The three lowest ¹S levels of O⁶⁺, with the nucleus screened at κ = 0.2

Two electrons move in continuous space around a fixed nucleus of charge 8. In atomic units,
H = p₁²/2 + p₂²/2 − 8exp(−0.2r₁)/r₁ − 8exp(−0.2r₂)/r₂ + 1/r₁₂.
The ¹S sector has L = 0, even parity and symmetry in the positions of 1 and 2. Its continuum starts at E∞, the screened 1s energy of O⁷⁺. Enclose its lowest levels E₁ ≤ E₂ ≤ E₃, relative to the binding energies Bₖ = E∞ − Eₖ, taking the bound on E₄ from a homotopy.

Bounds and the final ranges are rounded outwards (lower ends down, upper ends up), but Ritz values along the path to the nearest. Gaps, shortfalls and margins come from the printed numbers, unless stated otherwise.

The start. Dropping 1/r₁₂ leaves H(0), two electrons in −8exp(−0.2r)/r. Counting nodes in interval arithmetic gives −30.42951642 ≤ E∞ ≤ −30.42951641. Every other orbital lies above −6.6, and twice that exceeds E∞, so below E∞ one electron stays in 1s. Screening raises a level by between 0 and 1.6:
orbital | Coulomb | screened ≥ | Coulomb + 1.6
1s | −32.0000 | −30.4296 | −30.4000
2s | −8.0000 | −6.5138 | −6.4000
3s | −3.5556 | −2.1972 | −1.9556
4s | −2.0000 | −0.8003 | −0.4000
5s | −1.2800 | −0.2577 | 0.3200
6s | −0.8889 | −0.0523 | 0.7111
Adding E∞, the lowest ¹S levels of H(0) are at least −60.860 (1s²), −36.944 (1s2s), −32.627 (1s3s), −31.230 (1s4s), −30.688 (1s5s) and −30.482 (1s6s).

The homotopy. H(t) = H(0) + t/r₁₂ increases with t, so a lower bound on a level holds for all later t. Each step picks a t at which level j is still under the known bound ρ on level j + 1, and bounds level j by Temple's inequality, Eⱼ ≥ ⟨H⟩ − σ²/(ρ − ⟨H⟩), for a function of 93 terms with variance σ². It starts from H(0)'s level 6, and rounds each bound down:
t | known | ⟨H(t)⟩ | σ² | new
0.845 | E₆ ≥ −30.482 | −30.4947 | 1.92e-4 | E₅ ≥ −30.51
1 | E₅ ≥ −30.51 | −30.8239 | 7.70e-4 | E₄ ≥ −30.827
So the index falls from 6 to 4, and that level's Ritz value at t = 1 is −30.824.

The lowest Ritz values along the path, in the homotopy's space of 93 terms:
t | E₁ | E₂ | E₃ | E₄ | E₅
0 | −60.859 | −36.943 | −32.627 | −31.230 | −30.687
0.25 | −59.620 | −36.490 | −32.425 | −31.122 | −30.626
0.5 | −58.400 | −36.050 | −32.231 | −31.018 | −30.568
0.75 | −57.199 | −35.625 | −32.043 | −30.919 | −30.514
1 | −56.018 | −35.215 | −31.862 | −30.824 | −30.464

Temple and Lehmann. Take the bound on E₄ as ρ = −30.827. No level lies between E₃ and ρ, so (H − E₃)(H + 30.827) ≥ 0. Any ψ with ⟨H⟩ < −30.827 and variance σ² then gives E₃ ≥ ⟨H⟩ − σ²/(−30.827 − ⟨H⟩). Temple's bound uses the third Rayleigh–Ritz function, and Lehmann's the function that maximizes the right-hand side, among
ψ = P(Ω) exp(−8r₁ − 1.8r₂) + P(Ω − 2) exp(−12r₁ − 12r₂) + (1 ↔ 2),
where each P(n) is any polynomial of degree n in r₁, r₂, r₁₂ (absent for n < 0). The table gives the Ritz upper bound, that function's variance, the two lower bounds, and the gap from Lehmann to Ritz.
Ω | terms | Ritz | σ² | Temple | Lehmann | gap/B₃ | seconds
1 | 4 | −3.5 | 725 | – | – | – | 0.03
2 | 11 | −31.70 | 4.16 | −36.5 | −32.12 | 0.29 | 0.08
3 | 23 | −31.84 | 1.70 | −33.6 | −31.99 | 0.10 | 0.2
4 | 42 | −31.8604 | 0.154 | −32.01 | −31.8687 | 0.0058 | 0.3
5 | 69 | −31.8614 | 0.0108 | −31.872 | −31.8631 | 0.0012 | 0.9
6 | 106 | −31.861517 | 8.58e-4 | −31.86235 | −31.86175 | 1.6e-4 | 2
7 | 154 | −31.861519 | 1.42e-4 | −31.86166 | −31.861567 | 3.4e-5 | 4
Up to Ω = 1 the Ritz value exceeds −30.827, so no lower bound is given. At Ω = 3, by the unrounded values, Lehmann gives up about 0.027 in ⟨H⟩ to cut σ² from 1.70 to 0.165. Interval arithmetic certifies −31.861567 ≤ E₃ ≤ −31.861519, and the upper bound gives the scale B₃ ≈ 1.432.

A certificate of 10 terms:
ψ = (1 − 5.36r₂ − 0.0675r₁₂ + 6.93r₂² + 0.0256r₁₂² − 4.15r₂³ + 1.33r₂⁴) exp(−8r₁ − 1.8r₂) + (0.162 + 0.481r₁₂ + 6.6r₂r₁₂) exp(−12r₁ − 12r₂) + (1 ↔ 2)
has ⟨H⟩ ≈ −31.2784 and σ² ≈ 0.272. Subtracting 0.272/0.4514 gives E₃ ≥ −31.881, which is 0.014 B₃ short of the upper bound. Refitting without each term in turn, with unrounded coefficients, multiplies the shortfall by 1.6, 1.6, 1.2, 1.7, 1.1, 3.7, 8.4, 1.4, 1.2, 1.2.

Where the slack in E₃ is. By quadrature, each range of the larger distance holds these shares of the Ritz function's probability and variance:
max(r₁, r₂) | probability at Ω = 6 | σ² at Ω = 3 | σ² at Ω = 6
below 0.06 | < 0.1% | 40.5% | 26.9%
0.06 to 0.4 | 2.0% | 44.8% | 49.8%
0.4 to 2 | 49.4% | 11.8% | 20.4%
2 to 5 | 48.6% | 2.8% | 2.2%
above 5 | < 0.1% | 0.1% | 0.7%

Level 2. The lower bound on E₃, rounded down, now serves as ρ = −31.87, with
ψ = P(Ω) exp(−8r₁ − 4.5r₂) + P(Ω − 2) exp(−12r₁ − 12r₂) + (1 ↔ 2).
Ω | terms | Ritz | σ² | Temple | Lehmann | gap/B₂ | seconds
1 | 4 | −34.6 | 19.6 | −41.8 | −39.9 | 1.1 | 0.03
2 | 11 | −35.19 | 2.33 | −35.90 | −35.34 | 0.031 | 0.09
3 | 23 | −35.2138 | 0.216 | −35.279 | −35.232 | 0.0038 | 0.2
4 | 42 | −35.2147 | 0.0139 | −35.2189 | −35.2173 | 5.4e-4 | 0.3
5 | 69 | −35.21475 | 0.00238 | −35.21547 | −35.21515 | 8.4e-5 | 0.8
6 | 106 | −35.214760 | 4.52e-4 | −35.21490 | −35.214833 | 1.5e-5 | 2
7 | 154 | −35.214760 | 1.41e-4 | −35.214803 | −35.214781 | 4.4e-6 | 4
At Ω = 2, by the unrounded values, Lehmann gives up about 0.021 in ⟨H⟩ to cut σ² from 2.33 to 0.530. So −35.214781 ≤ E₂ ≤ −35.214760, and the upper bound gives the scale B₂ ≈ 4.785.

A certificate of 9 terms:
ψ = (1 + 0.78r₁₂ − 14r₂² − 3.2r₁² − 3.3r₂r₁₂ + 4.3r₁²r₂ + 2r₂²r₁₂) exp(−8r₁ − 4.5r₂) + (1.1 + 6.1r₂) exp(−12r₁ − 12r₂) + (1 ↔ 2)
has ⟨H⟩ ≈ −35.1782 and σ² ≈ 0.430. Subtracting 0.430/3.3082 gives E₂ ≥ −35.309, which is 0.020 B₂ short of the upper bound. Refitted without each term in turn, the shortfall grows by factors of 24, 4.9, 120, 1.6, 2.4, 1.3, 1.3, 39, 3.9.

What mattered for E₂. With the space at Ω = 6 restricted in one way at a time, the unrounded bounds lie this far from the unrounded Ritz value at Ω = 7, in units of B₂:
restriction | terms | Ritz above | Lehmann below
full space | 106 | 4.4e-8 | 1.5e-5
without exp(−12r₁ − 12r₂) | 84 | 2.1e-6 | 3.6e-4
no r₁₂ in P | 37 | 0.0012 | 0.020
even powers of r₁₂ in P | 64 | 1.1e-4 | 0.017
P linear in r₁₂ | 64 | 3.3e-5 | 0.0038
P quadratic in r₁₂ | 83 | 1.4e-6 | 2.7e-4

Level 1. The lower bound on E₂, rounded down, now serves as ρ = −35.3, with
ψ = P(Ω) exp(−8r₁ − 8r₂) + P(Ω − 2) exp(−18r₁ − 18r₂) + (1 ↔ 2).
Ω | terms | Ritz | σ² | Temple | Lehmann | gap/B₁ | seconds
0 | 1 | −55.859 | 17.8 | −56.73 | −56.73 | 0.034 | 0.02
1 | 3 | −56.006 | 3.19 | −56.17 | −56.083 | 0.0030 | 0.02
2 | 8 | −56.017 | 0.438 | −56.039 | −56.030 | 5.1e-4 | 0.08
3 | 16 | −56.0183 | 0.104 | −56.0234 | −56.0214 | 1.2e-4 | 0.2
5 | 47 | −56.018490 | 0.00326 | −56.01865 | −56.018588 | 3.8e-6 | 0.5
7 | 104 | −56.0184931 | 1.08e-4 | −56.0184984 | −56.0184961 | 1.2e-7 | 2
So −56.0184961 ≤ E₁ ≤ −56.0184931, and the upper bound gives the scale B₁ ≈ 25.59.

A certificate of 8 terms:
ψ = (1 + 0.4r₁₂ + 1.6r₂² − 0.67r₁r₂ + 1.2r₂r₁₂ − 0.83r₁₂² − 2.4r₂²r₁₂ + 0.65r₁₂³) exp(−8r₁ − 8r₂) + (1 ↔ 2)
has ⟨H⟩ ≈ −56.01630 and σ² ≈ 0.149. Subtracting 0.149/20.7163 gives E₁ ≥ −56.0235, which is 2.0e-4 B₁ short of the upper bound. Refitted without each term in turn, the shortfall grows by factors of 1600, 26, 6.7, 3.5, 2.9, 6.8, 1.9, 2.4.

Uncertified moments of three trial functions for E₁, where a cusp is the mean logarithmic slope of ψ at contact:
function | Ritz, Ω = 2 | Lehmann, Ω = 2 | Ritz, Ω = 7
⟨r₁⟩ = ⟨r₂⟩ | 0.1969 | 0.1974 | 0.1969
⟨r₁₂⟩ | 0.2907 | 0.2911 | 0.2906
⟨1/r₁₂⟩ | 4.686 | 4.676 | 4.685
cusp in r₁ (Kato's value: −8) | −7.984 | −8.004 | −8.000
cusp in r₁₂ (Kato's value: 0.5) | 0.388 | 0.448 | 0.498

What the starting level buys:
start at t = 0 | steps in t | E₄ ≥ | margin over E₃'s upper bound, in B₃
E₄ ≥ −31.23 | none | −31.23 | 0.44
E₅ ≥ −30.688 | 1 | −30.83 | 0.72
E₆ ≥ −30.482 | 0.845, 1 | −30.827 | 0.72

What follows. One unit of energy is about 27.211 eV, and the approximate values come from the lower ends. The last 2 columns show how far each lower bound falls short of the best upper one, divided by that level's scale.
k | Bₖ | ≈ Bₖ in eV | H(0) | Lehmann
1 | 25.5889766 to 25.5889797 | 696 | 0.19 | 1.2e-7
2 | 4.785243 to 4.785265 | 130 | 0.36 | 4.4e-6
3 | 1.432002 to 1.432051 | 39.0 | 0.53 | 3.4e-5
The fourth ¹S level is bound by at most 0.40.